Squares of differential operators for a quartic dispersion

(a) On the line, with p = −i d/dx, let H = p⁴ + px²p + 6x⁴ − 6x². Enclose E₀, the infimum of ⟨H⟩.
(b) As in (a), with H = p⁴ + 2px²p + 6x⁴ − 6x².
(c) As in (a), with H = p⁴ + 3px²p + 6x⁴ − 6x².

Bounds are rounded outwards (lower ones down, upper ones up). Gaps and percentages come from the rounded numbers as printed.

(a) H is real, so take ψ real. Products are reduced by parts: ∫fψψ′ = −½∫f′ψ², ∫fψ′ψ″ = −½∫f′ψ′² and ∫fψψ″ = ∫(½f″ψ² − fψ′²).

The squares
  ‖ψ″ − (1/2)x²ψ + (1/2)ψ‖² = ⟨p⁴ + px²p − p² + (1/4)x⁴ − (1/2)x² − 3/4⟩
  (23/4)‖x²ψ − (13/23)ψ‖² = ⟨(23/4)x⁴ − (13/2)x² + 169/92⟩
  ‖ψ′ + xψ‖² = ⟨p² + x² − 1⟩
add up to ⟨H + 2/23⟩, so E₀ ≥ −2/23 > −0.09.

Mixing xψ′ into the squares does better:
  ‖ψ″ + (61/25)x²ψ + (12/5)xψ′ + (24/25)ψ‖² = ⟨p⁴ + (22/25)px²p − (108/25)p² + (3721/625)x⁴ − (8052/625)x² + 2186/625⟩
  (29/625)‖x²ψ + (40/29)xψ′ − (39/29)ψ‖² = ⟨(64/725)px²p + (29/625)x⁴ − (198/625)x² + 3081/18125⟩
  (23/725)‖xψ′ + (16/23)ψ‖² = ⟨(23/725)px²p − 112/16675⟩
  (108/25)‖ψ′ + (139/108)xψ‖² = ⟨(108/25)p² + (19321/2700)x² − 139/25⟩
  (119/2700)‖xψ‖² = ⟨(119/2700)x²⟩
These add up to ⟨H − 1092/575⟩, so E₀ ≥ 1092/575 > 1.89.

The state e^(−3x²/4) has ⟨p⁴⟩ = 27/16, ⟨px²p⟩ = 3/4, ⟨x⁴⟩ = 1/3 and ⟨x²⟩ = 1/3, so E₀ ≤ 27/16 + 3/4 + 2 − 2 = 39/16 < 2.44.

The state (1 + x²/2)e^(−x²) has ⟨p⁴⟩ = 105/83, ⟨px²p⟩ = 273/332, ⟨x⁴⟩ = 537/1328 and ⟨x²⟩ = 127/332, so E₀ ≤ 105/83 + 273/332 + 1611/664 − 381/166 = 1473/664 < 2.22.

So 1.89 ≤ E₀ ≤ 2.22, a gap of 10% of the height above the least value of H's Weyl symbol (3.18). Numerically (uncertified) E₀ ≈ 2.180. On the same scale the lower bounds −0.09 and 1.89 miss it by 71% and 9.1%, and the upper bounds 2.44 and 2.22 by 8.2% and 1.3%.

(b) The squares
  ‖ψ″ − x²ψ + ψ‖² = ⟨p⁴ + 2px²p − 2p² + x⁴ − 2x² − 1⟩
  5‖x²ψ − (3/5)ψ‖² = ⟨5x⁴ − 6x² + 9/5⟩
  2‖ψ′ + xψ‖² = ⟨2p² + 2x² − 2⟩
add up to ⟨H − 6/5⟩, so E₀ ≥ 6/5 = 1.2.

Mixing xψ′ into the squares does better:
  ‖ψ″ + (61/25)x²ψ + (13/5)xψ′ + (27/25)ψ‖² = ⟨p⁴ + (47/25)px²p − (119/25)p² + (3721/625)x⁴ − (8601/625)x² + 2024/625⟩
  (29/625)‖x²ψ + (35/29)xψ′ − (47/29)ψ‖² = ⟨(49/725)px²p + (29/625)x⁴ − (199/625)x² + 3854/18125⟩
  (38/725)‖xψ′ + (31/38)ψ‖² = ⟨(38/725)px²p − 217/27550⟩
  (119/25)‖ψ′ + (155/119)xψ‖² = ⟨(119/25)p² + (961/119)x² − 31/5⟩
  (13/2975)‖xψ‖² = ⟨(13/2975)x²⟩
These add up to ⟨H − 2619/950⟩, so E₀ ≥ 2619/950 > 2.756.

The state e^(−2x²/3) has ⟨p⁴⟩ = 4/3, ⟨px²p⟩ = 3/4, ⟨x⁴⟩ = 27/64 and ⟨x²⟩ = 3/8, so E₀ ≤ 4/3 + 3/2 + 81/32 − 9/4 = 299/96 < 3.115.

The state (1 + x²/2)e^(−x²) has ⟨p⁴⟩ = 105/83, ⟨px²p⟩ = 273/332, ⟨x⁴⟩ = 537/1328 and ⟨x²⟩ = 127/332, so E₀ ≤ 105/83 + 273/166 + 1611/664 − 381/166 = 2019/664 < 3.041.

So 2.756 ≤ E₀ ≤ 3.041, a gap of 8.1% of the height above the least value of H's Weyl symbol (3.52). Numerically (uncertified) E₀ ≈ 3.0163. On the same scale the lower bounds 1.200 and 2.756 miss it by 52% and 7.4%, and the upper bounds 3.115 and 3.041 by 2.8% and 0.70%.

(c) The squares
  ‖ψ″ − (3/2)x²ψ + (5/4)ψ‖² = ⟨p⁴ + 3px²p − (5/2)p² + (9/4)x⁴ − (15/4)x² − 23/16⟩
  (15/4)‖x²ψ − (19/30)ψ‖² = ⟨(15/4)x⁴ − (19/4)x² + 361/240⟩
  (5/2)‖ψ′ + xψ‖² = ⟨(5/2)p² + (5/2)x² − 5/2⟩
add up to ⟨H − 73/30⟩, so E₀ ≥ 73/30 > 2.433.

Mixing xψ′ into the squares does better:
  ‖ψ″ + (29/12)x²ψ + (11/4)xψ′ + (7/6)ψ‖² = ⟨p⁴ + (131/48)px²p − (61/12)p² + (841/144)x⁴ − (2059/144)x² + 215/72⟩
  (23/144)‖x²ψ + (27/23)xψ′ − (10/23)ψ‖² = ⟨(81/368)px²p + (23/144)x⁴ − (101/144)x² + 185/1656⟩
  (7/138)‖xψ′ + (11/14)ψ‖² = ⟨(7/138)px²p − 11/1288⟩
  (61/12)‖ψ′ + (81/61)xψ‖² = ⟨(61/12)p² + (2187/244)x² − 27/4⟩
  (9/244)‖xψ‖² = ⟨(9/244)x²⟩
These add up to ⟨H − 205/56⟩, so E₀ ≥ 205/56 > 3.660.

The state e^(−2x²/3) has ⟨p⁴⟩ = 4/3, ⟨px²p⟩ = 3/4, ⟨x⁴⟩ = 27/64 and ⟨x²⟩ = 3/8, so E₀ ≤ 4/3 + 9/4 + 81/32 − 9/4 = 371/96 < 3.865.

So 3.660 ≤ E₀ ≤ 3.865, a gap of 5.4% of the height above the least value of H's Weyl symbol (3.82). Numerically (uncertified) E₀ ≈ 3.8218. On the same scale the lower bounds 2.433 and 3.660 miss it by 36% and 4.2%, and the upper by 1.1%.